Two-orbital bosons with pair exchange on the body-centred cubic lattice at filling 1

Each site of the infinite body-centred cubic lattice holds any number of bosons a and b, with n = n_a + n_b. A site has 8 neighbours.
H = −Σ_⟨ij⟩ K_ij + Σ u_i, with K_ij = a_i†a_j + b_i†b_j + h.c. and u = 12n(n − 1) − 4(a†² + b†²)(a² + b²).
Bound e, the lowest energy per site at mean density ⟨n⟩ = 1.

Bounds and percentage ranges are rounded outwards (lower ends down, upper ends up). Gaps and other percentages come from the printed numbers.

Anderson's bound writes H as a sum of overlapping cluster Hamiltonians h, each at least its lowest level. Single bonds need no chemical potential here. Each h conserves N = Σ n, so small N can be diagonalized (levels at or near the minimum are rounded down, to certified floors). For the tail of large N, h is bounded by a sum of one-site floors, since ±K_ij ≤ n_i + n_j, and (a†² + b†²)(a² + b²) ≤ n² gives u ≥ −12n + 8n².
A bond has h = −K₁₂ + (1/8)(u₁ + u₂). On |b, b⟩, |a, b⟩, |a, a⟩, |b², 0⟩, |ab, 0⟩, |a², 0⟩ (symmetrized) it is [0, 0, 0, −2, 0, 0; 0, 0, 0, 0, −2, 0; 0, 0, 0, 0, 0, −2; −2, 0, 0, 2, 0, −1; 0, −2, 0, 0, 3, 0; 0, 0, −2, −1, 0, 2]. For N = 0…4 the lowest levels are 0, −1, −1.5616, −1.034, −0.021. For whole n the floor is n² − 2.5n ≥ 2n − 5 on each end, so h ≥ 2N − 10, which is at least 0 from N = 5 on. So e ≥ 4 × (−1.5616) ≥ −6.247.

Trial states bound e from above. The best Gutzwiller product of one-site states that was found has probabilities P(0), P(1), … ≈ 0.220, 0.574, 0.193, 0.013, <0.001, … with a condensate amplitude of 0.88. From its unrounded amplitudes, on-site energy 2.666 and hopping −6.261 give e ≤ −3.595. Products of clusters of 2 sites, holding 1/8 of the bonds, give −3.608. Those of 3 sites, holding 1/6 of the bonds, give −3.613.

In the table, a cluster's bonds first have equal weights within a class, each with its share of its ends. Then each u, n and bond gets its own weight. The chemical potential is optimized for every entry. Sectors up to the listed N are certified one by one, on symmetric states, which hold the lowest level by Perron–Frobenius. Gaps from the reweighted bounds to −3.613 are relative to T = 6.27, the size of the hopping energy in the cluster product.
clusters | sites | N ≤ | states in the largest sector | e ≥ (equal) | e ≥ (reweighted) | gap | seconds
bonds | 2 | 18 | 670 | −6.247 | −6.247 | 42% | 0.2
pairs of adjacent bonds | 3 | 8 | 671 | −5.059 | −5.039 | 23% | 0.2
4-rings | 4, 4 | 10 | 2718 | −4.849 | −4.849 | 20% | 0.7

For the 4-rings, leaving the weights of n, of u or of the bonds unoptimized gives −4.849, −4.849 or −4.849. With all weights free, also making equivalent sites agree on every P(n) up to n = 4 adds nothing visible. Thus −4.849 ≤ e ≤ −3.613, and the Gutzwiller bound is too high by 0.28% to 20% of T.

With the hopping scaled by s, using reweighted 4-rings:
s | e ≥ | Gutzwiller e ≤
1/4 | −0.425 | −0.010
1/2 | −1.607 | −0.812
3/4 | −3.153 | −2.100
5/4 | −6.625 | −5.213
3/2 | −8.451 | −6.912
2 | −12.197 | −10.468
As e is concave in s, the true hopping energy at s = 1 is at least (−12.197 + 3.613)/1 = −8.584 and at most (−3.613 + 0.425)/0.75 < −4.250.